The one-dimensional soft-Coulomb model of [H–He–H–H–H]²⁺

Four electrons on a continuous line repel by w(r) = 1/√(r² + 1), in atomic units. Fixed nuclei of charges 1, 2, 1, 1 and 1 at x = −8, −4, 0, 4 and 8 attract each with v(x) = −1/√((x + 8)² + 1) − 2/√((x + 4)² + 1) − 1/√(x² + 1) − 1/√((x − 4)² + 1) − 1/√((x − 8)² + 1). E is the lowest singlet, and E′ the lowest triplet. Nuclear repulsion is not included.

Bounds, including those on v, orbital energies and Onsager's cost, are rounded outwards (lower ones down, upper ones up). Gaps and the percentage recovered come from the printed numbers.

Cutting the line at ±16 with Neumann conditions can only lower E, and v ≥ −0.445 outside. With one, two, three or four electrons out there, their repulsion dropped and the rest bounded as below, the energy is at least −5.004 − 0.445 = −5.449, −3.726 − 2 × 0.445 = −4.616, −2.201 − 3 × 0.445 = −3.536 or −4 × 0.445 = −1.780. So a lower bound for |x| < 16 holds on the whole line, up to −5.449.

At the nuclei, v(−8) = −1 − 2/√17 − 1/√65 − 1/√145 − 1/√257 = −1.755, v(−4) = −1/√17 − 2 − 1/√17 − 1/√65 − 1/√145 = −2.692, v(0) = −1/√65 − 2/√17 − 1 − 1/√17 − 1/√65 = −1.976, v(4) = −1/√145 − 2/√65 − 1/√17 − 1 − 1/√17 = −1.816 and v(8) = −1/√257 − 2/√145 − 1/√65 − 1/√17 − 1 = −1.595. Inside the cuts, orbitals 1 to 6 have energies of at least −2.201, −1.720, −1.567, −1.505, −1.353, −1.279. Dropping w gives E ≥ −2 × 2.201 − 2 × 1.720 = −7.842.

Onsager: w is positive definite, so the four electrons with countercharges 0.5, 1.3, 0.6, 0.6 and 0.4 at −8, −4, 0, 4 and 8 have energy ≥ 0, self-terms included. In place of their repulsion, v becomes −0.5/√((x + 8)² + 1) − 0.7/√((x + 4)² + 1) − 0.4/√(x² + 1) − 0.4/√((x − 4)² + 1) − 0.6/√((x − 8)² + 1), at a cost of ½(4 + 0.5² + 1.3² + 0.6² + 0.6² + 0.4²)w(0) + 2.03w(4) + 1.32w(8) + 0.82w(12) + 0.2w(16) ≤ 4.147. The new levels inside the cuts give E ≥ −2 × 0.792 − 2 × 0.673 − 4.147 = −7.077, recovering 40% of w's effect (about 1.90).

A preliminary trial state gives E ≤ −5.93. Bazley's inequality w ≥ P[P(w + c)⁻¹P]⁻¹P − c holds for any projection P and shift c > 0. If P keeps the orbital products with energy under the cutoff −5.93 + 6c, all others stay at or above −5.93, and a finite matrix gives the bound. Projected singly, the pairs in the orbitals (1,1,2,2), even or odd under exchange, would trade means for harmonic means:
pair | number | ⟨w⟩ | 1/⟨1/(w + 0.05)⟩ − 0.05
(1,1) even | 1 | 0.740 | 0.670
(1,2) odd | 3 | 0.349 − 0.035 ≈ 0.314 | 0.272
(1,2) even | 1 | 0.349 + 0.035 ≈ 0.384 | 0.299
(2,2) even | 1 | 0.546 | 0.398
First order is about −7.842 + 0.740 + 3 × 0.314 + 0.384 + 0.546 ≈ −5.230. The cutoff −5.63 keeps 370 singlets and gives −5.955. The best trial state's main configurations in the first eight orbitals have these uncertified weights.
orbitals | energy | in that matrix's lowest state | in the best trial state
(1,1,2,4) | −2 × 2.201 − 1.720 − 1.505 = −7.627 | 0.2777 | 0.2749
(1,1,2,6) | −2 × 2.201 − 1.720 − 1.279 = −7.401 | 0.1753 | 0.1665
(1,1,2,3) | −2 × 2.201 − 1.720 − 1.567 = −7.689 | 0.1226 | 0.1207
(1,1,2,5) | −2 × 2.201 − 1.720 − 1.353 = −7.475 | 0.0846 | 0.0805
(1,1,3,6) | −2 × 2.201 − 1.567 − 1.279 = −7.248 | 0.0641 | 0.0605
(1,2,3,4) | −2.201 − 1.720 − 1.567 − 1.505 = −6.993 | 0.0374 | 0.0425
(1,1,2,2) | −2 × 2.201 − 2 × 1.720 = −7.842 | 0.0314 | 0.0315
all others | – | 0.2069 | 0.2229

Rayleigh–Ritz with walls at ±16 gives upper bounds, and gaps are relative to w's effect, 1.90.
c | cutoff | Neumann states | lower | upper | gap | time
0.05 | −5.63 | 370 | −5.955 | −5.941 | 0.74% | 0.24 s
0.2 | −4.73 | 1323 | −5.9481 | −5.9440 | 0.22% | 1.2 s
So −5.9481 ≤ E ≤ −5.9440. The trial state has ⟨Σw⟩ ≈ 1.46 and largest natural occupations 1.953, 1.475, 0.468, 0.059, with 0.25454, 1.74285, 0.80266, 0.63012 and 0.56983 electrons nearest to x = −8, −4, 0, 4 and 8.

The same method encloses the other state.
state | bound without w (inside the cuts) | main orbitals and weight | lower | upper | minus E
lowest triplet | −7.689 | (1,1,2,4), 25% | −5.9420 | −5.9361 | [0.0020, 0.0120]

Moving the five nuclei gives:
spacings | nuclear repulsion | that plus E | E′ − E (≥ 0 by Lieb–Mattis)
3, 3, 3, 3 | 6w(3) + 4w(6) + 3w(9) + w(12) = 2.9693 | [−3.7957, −3.7907] | [0.0228, 0.0353]
3.5, 3.5, 3.5, 3.5 | 6w(3.5) + 4w(7) + 3w(10.5) + w(14) = 2.5697 | [−3.7402, −3.7328] | [0.0075, 0.0225]
4, 4, 4, 4 | 6w(4) + 4w(8) + 3w(12) + w(16) = 2.26287 | [−3.6853, −3.6811] | [0.0020, 0.0120]
4.5, 4.5, 4.5, 4.5 | 6w(4.5) + 4w(9) + 3w(13.5) + w(18) = 2.0204 | [−3.651, −3.636] | [0, 0.019]
5.5, 5.5, 5.5, 5.5 | 6w(5.5) + 4w(11) + 3w(16.5) + w(22) = 1.6623 | [−3.600, −3.581] | [0, 0.019]
The total rises at each step outwards.